The one-dimensional exponential model of [He–H–He–H]²⁺

Four electrons on a continuous line repel by w(r) = exp(−r/3), in atomic units. Fixed nuclei of charges 2, 1, 2 and 1 at x = −2.25, −0.75, 0.75 and 2.25 attract each with v(x) = −2 exp(−|x + 2.25|/3) − exp(−|x + 0.75|/3) − 2 exp(−|x − 0.75|/3) − exp(−|x − 2.25|/3). E is the lowest triplet, and E′ the second triplet. Nuclear repulsion is not included.

Bounds, including those on v, orbital energies and Onsager's cost, are rounded outwards (lower ones down, upper ones up). Gaps and the percentage recovered come from the printed numbers.

Cutting the line at ±11 with Neumann conditions can only lower E, and v ≥ −0.193 outside. With one, two, three or four electrons out there, their repulsion dropped and the rest bounded as below, the energy is at least −8.522 − 0.193 = −8.715, −6.469 − 2 × 0.193 = −6.855, −3.572 − 3 × 0.193 = −4.151 or −4 × 0.193 = −0.772. So a lower bound for |x| < 11 holds on the whole line, up to −8.715.

At the nuclei, v(−2.25) = −2 − exp(−0.5) − 2 exp(−1) − exp(−1.5) = −3.565, v(−0.75) = −2 exp(−0.5) − 1 − 2 exp(−0.5) − exp(−1) = −3.794, v(0.75) = −2 exp(−1) − exp(−0.5) − 2 − exp(−0.5) = −3.949 and v(2.25) = −2 exp(−1.5) − exp(−1) − 2 exp(−0.5) − 1 = −3.027. Inside the cuts, orbitals 1 to 5 have energies of at least −3.572, −3.091, −2.545, −2.034, −1.568. Dropping w gives E ≥ −2 × 3.572 − 3.091 − 2.545 = −12.780.

Onsager: w is positive definite, so the four electrons with countercharges 1, 1, 1 and 0.7 at −2.25, −0.75, 0.75 and 2.25 have energy ≥ 0, self-terms included. In place of their repulsion, v becomes −exp(−|x + 2.25|/3) − exp(−|x − 0.75|/3) − 0.3 exp(−|x − 2.25|/3), at a cost of ½(4 + 1² + 1² + 1² + 0.7²)w(0) + 2.7w(1.5) + 1.7w(3) + 0.7w(4.5) ≤ 6.165. The new levels inside the cuts give E ≥ −2 × 1.284 − 1.013 − 0.679 − 6.165 = −10.425, recovering 76% of w's effect (about 3.08).

A preliminary trial state gives E ≤ −9.69. Bazley's inequality w ≥ P[P(w + c)⁻¹P]⁻¹P − c holds for any projection P and shift c > 0. If P keeps the orbital products with energy under the cutoff −9.69 + 6c, all others stay at or above −9.69, and a finite matrix gives the bound. Projected singly, the pairs in the orbitals (1,1,2,3), even or odd under exchange, would trade means for harmonic means:
pair | number | ⟨w⟩ | 1/⟨1/(w + 0.1)⟩ − 0.1
(1,1) even | 1 | 0.709 | 0.661
(1,2) odd | 1.5 | 0.605 − 0.113 ≈ 0.492 | 0.455
(1,2) even | 0.5 | 0.605 + 0.113 ≈ 0.718 | 0.671
(1,3) odd | 1.5 | 0.546 − 0.043 ≈ 0.503 | 0.464
(1,3) even | 0.5 | 0.546 + 0.043 ≈ 0.589 | 0.490
(2,3) odd | 1 | 0.530 − 0.112 ≈ 0.418 | 0.344
First order is about −12.780 + 0.709 + 1.5 × 0.492 + 0.5 × 0.718 + 1.5 × 0.503 + 0.5 × 0.589 + 0.418 ≈ −9.507. The cutoff −9.09 keeps 134 triplets and gives −9.703. The best trial state's main configurations in the first eight orbitals have these uncertified weights.
orbitals | energy | in that matrix's lowest state | in the best trial state
(1,1,2,3) | −2 × 3.572 − 3.091 − 2.545 = −12.780 | 0.8025 | 0.8002
(1,1,2,5) | −2 × 3.572 − 3.091 − 1.568 = −11.803 | 0.0830 | 0.0838
(1,1,3,4) | −2 × 3.572 − 2.545 − 2.034 = −11.723 | 0.0798 | 0.0805
(1,2,3,3) | −3.572 − 3.091 − 2 × 2.545 = −11.753 | 0.0110 | 0.0111
(1,2,2,4) | −3.572 − 2 × 3.091 − 2.034 = −11.788 | 0.0094 | 0.0095
(1,1,2,4) | −2 × 3.572 − 3.091 − 2.034 = −12.269 | 0.0046 | 0.0047
(1,1,4,5) | −2 × 3.572 − 2.034 − 1.568 = −10.746 | 0.0035 | 0.0035
all others | – | 0.0062 | 0.0067

Rayleigh–Ritz with walls at ±11 gives upper bounds, and gaps are relative to w's effect, 3.08.
c | cutoff | Neumann states | lower | upper | gap | time
0.1 | −9.09 | 134 | −9.7024 | −9.6966 | 0.19% | 80 ms
0.3 | −7.89 | 374 | −9.6995 | −9.6971 | 0.078% | 0.16 s
0.5 | −6.69 | 910 | −9.6986 | −9.6973 | 0.042% | 0.49 s
At the fixed cutoff −7.89, c = 0.015 gives −9.7008, c = 0.15 gives −9.7000, c = 0.3 gives −9.6995 and c = 0.33 gives only the omitted states' −7.89 − 6 × 0.33 = −9.87. Altogether −9.6986 ≤ E ≤ −9.6973.

The same method encloses the other state.
state | bound without w (inside the cuts) | main orbitals and weight | lower | upper | minus E
second triplet | −12.299 | (1,2,2,3), 51% | −9.3940 | −9.3926 | [0.3033, 0.3060]

Moving the four nuclei gives:
spacings | nuclear repulsion | that plus E | E′ − E
0.5, 0.5, 0.5 | 6w(0.5) + 5w(1) + 2w(1.5) = 9.8746 | [−1.7419, −1.7397] | [0.3963, 0.4007]
1, 1, 1 | 6w(1) + 5w(2) + 2w(3) = 7.6020 | [−3.0882, −3.0864] | [0.3873, 0.3921]
1.5, 1.5, 1.5 | 6w(1.5) + 5w(3) + 2w(4.5) = 5.92484 | [−3.7738, −3.7724] | [0.3033, 0.3060]
2, 2, 2 | 6w(2) + 5w(4) + 2w(6) = 4.6692 | [−4.1055, −4.1036] | [0.1837, 0.1876]
3, 3, 3 | 6w(3) + 5w(6) + 2w(9) = 2.9835 | [−4.3387, −4.3366] | [0.0824, 0.0866]
The total falls at each step outwards.